Stretching zero-point energy of 1,3-oxathiole

Consider the 4 bonds to hydrogen of 1,3-oxathiole (SMILES C1=CSCO1), leaving out all other motion: 1 and 2 are C–H (1.103 Å, a = 2 Å⁻¹); 3 is C–H (1.088 Å, a = 1.89 Å⁻¹); 4 is C–H (1.090 Å, a = 1.9 Å⁻¹). With Δrᵢ a bond's extension and aᵢ its Morse parameter, let xᵢ = aᵢΔrᵢ ∈ ℝ, pᵢ = −i∂/∂xᵢ and yᵢ = 1 − exp(−xᵢ). Wilson's kinetic matrix and B3LYP/def2-SVP force constants, rounded and without couplings under 0.4%, give symmetric matrices g and f. In cm⁻¹, H = p·gp + y·fy, with

p·gp = 72.5(p₁² + p₂²) + 64.8p₃² + 65.5p₄² − 3.7p₁p₂,
y·fy = 32400(y₁² + y₂²) + 41200y₃² + 40300y₄² + 790y₁y₂.

Bound its lowest eigenvalue E. All claims are about this model, not about experiment.

Bounds, including any figure marked "at least", are rounded outwards (lower ones down, upper ones up); within lower bounds, ε and d·η/2 are rounded up, and the bonds' energies down, while the full N is shrunk slightly. The percentages below come from the printed numbers.

Uncoupled, each bond would be a Morse oscillator with energy √(gᵢᵢfᵢᵢ) − gᵢᵢ/4, in all 2·1514.51977 + 1617.74002 + 1608.32497 = 6255.10453. Since |2gᵢⱼpᵢpⱼ| ≤ ε(gᵢᵢpᵢ² + gⱼⱼpⱼ²) for ε = |gᵢⱼ|/√(gᵢᵢgⱼⱼ), and likewise for f, paying for the cross terms leaves the shares (0.974, 0.974, 1, 1) of the gᵢᵢ and (0.987, 0.987, 1, 1) of the fᵢᵢ. So E ≥ 2·1485.07 + 1617.74 + 1608.32 = 6196.2, and with one quantum in bond 1 the next level is at least 9060.42.

Completing a square with any vector field F(x) gives p·gp ≥ div F − F·g⁻¹F. Take F = N(y − η) for a matrix N with diagonal d, so that div F = Σdᵢ(1 − yᵢ), and put η = f⁻¹d/2. What remains is a quadratic form, and

E ≥ tr N − d·η/2 whenever f − Nᵀg⁻¹N ⪰ 0.

For N = diag(1522.1, 1522.1, 1633.9, 1624.6) that matrix has the pivots 423, 5.03, 2.02, 4.96, and E ≥ 6302.7 − 67.90. The choice N = √(gf) makes the matrix vanish. Its trace is half the sum of the harmonic frequencies 3044.3, 3085.2, 3249.4, 3267.9, which before their rounding is at least 6323.3846. It has d = (1532.37, 1532.37, 1633.94, 1624.70) and η = (0.0234, 0.0234, 0.0198, 0.0202), whose unrounded values give d·η/2 ≤ 68.3757. A rounded version that passes the test exactly is N = [1532.36, −10.21, 0, 0; −10.21, 1532.36, 0, 0; 0, 0, 1633.93, 0; 0, 0, 0, 1624.69], which gives 6254.965.

From above, take the product of exp(−bᵢ(1 − mᵢ)xᵢ + bᵢyᵢ), with b = (21.14, 21.14, 25.22, 24.8) and means ⟨y⟩ = m = (0.0234, 0.0234, 0.0198, 0.0202). Its energy is 3093.528 (kinetic) + 3093.502 (variances) + 68.511 (m·fm). Ritz's method multiplies it by polynomials in y. Each distance below is to the best opposite bound, 6255.013314 or 6255.013315, relative to the anharmonic correction 68.3757.

method | bound | distance | time
N diagonal | ≥ 6234.80 | 30% | 20 ms
N on bonds that meet (6 entries) | ≥ 6255.0089 | 0.0065% | 20 ms
N full (16 entries) | ≥ 6255.0089 | 0.0065% | 3 ms
degree 0 (1 function) | ≤ 6255.55 | 0.78% | 20 ms
degree 2 (15 functions) | ≤ 6255.0218 | 0.012% | 20 ms
degree 4 (70 functions) | ≤ 6255.013324 | 1.5×10⁻⁵% | 20 ms
degree 6 (210 functions) | ≤ 6255.013315 | 1.5×10⁻⁶% | 40 ms

Temple's inequality, with the variance 0.0008061 at degree 6 and the next level's bound 9060.42, gives E ≥ 6255.013314. That beats the full N. So 6255.013314 ≤ E ≤ 6255.013315 for 1,3-oxathiole, and the uncoupled value is too high by at least 0.091.

Forcing some entries of N to zero, and maximizing its trace again, shows what the 4 kinds of pair with the largest |NᵢⱼNⱼᵢ| are worth; the loss is the fall in the lower bound. Couplings are relative to the geometric mean of the diagonal, and the correlation of the y's is the Ritz state's.

pairs | bonds | in g | in f | correlation | loss
(1,2) | C–H, C–H | −0.026 | 0.012 | −0.019 | 20
(1,3) (2,3) | C–H, C–H | 0 | 0 | 0.000 | <0.3
(1,4) (2,4) | C–H, C–H | 0 | 0 | 0.000 | <0.3
(3,4) | C–H, C–H | 0 | 0 | 0.000 | <0.3

For other masses, recalculate the full N, and the Ritz value at degree 6 with b and m adapted to the new g. A deuteron on bond 1 makes g₁₁ = 39.07 and 5855.5444 ≤ E ≤ 5855.5493. A deuteron on bond 3 makes g₃₃ = 34.95 and 5828.5064 ≤ E ≤ 5828.5108. A deuteron on bond 4 makes g₄₄ = 35.33 and 5831.0819 ≤ E ≤ 5831.0864. In this model deuterium therefore prefers bond 3 (C–H), by at least 2.5 cm⁻¹.

Gaps and ratios use the printed bounds unless stated. Intermediate decimals and uncertified values are each rounded from full precision. The final lower bound is from Temple's inequality. The rounded N that is printed proves less.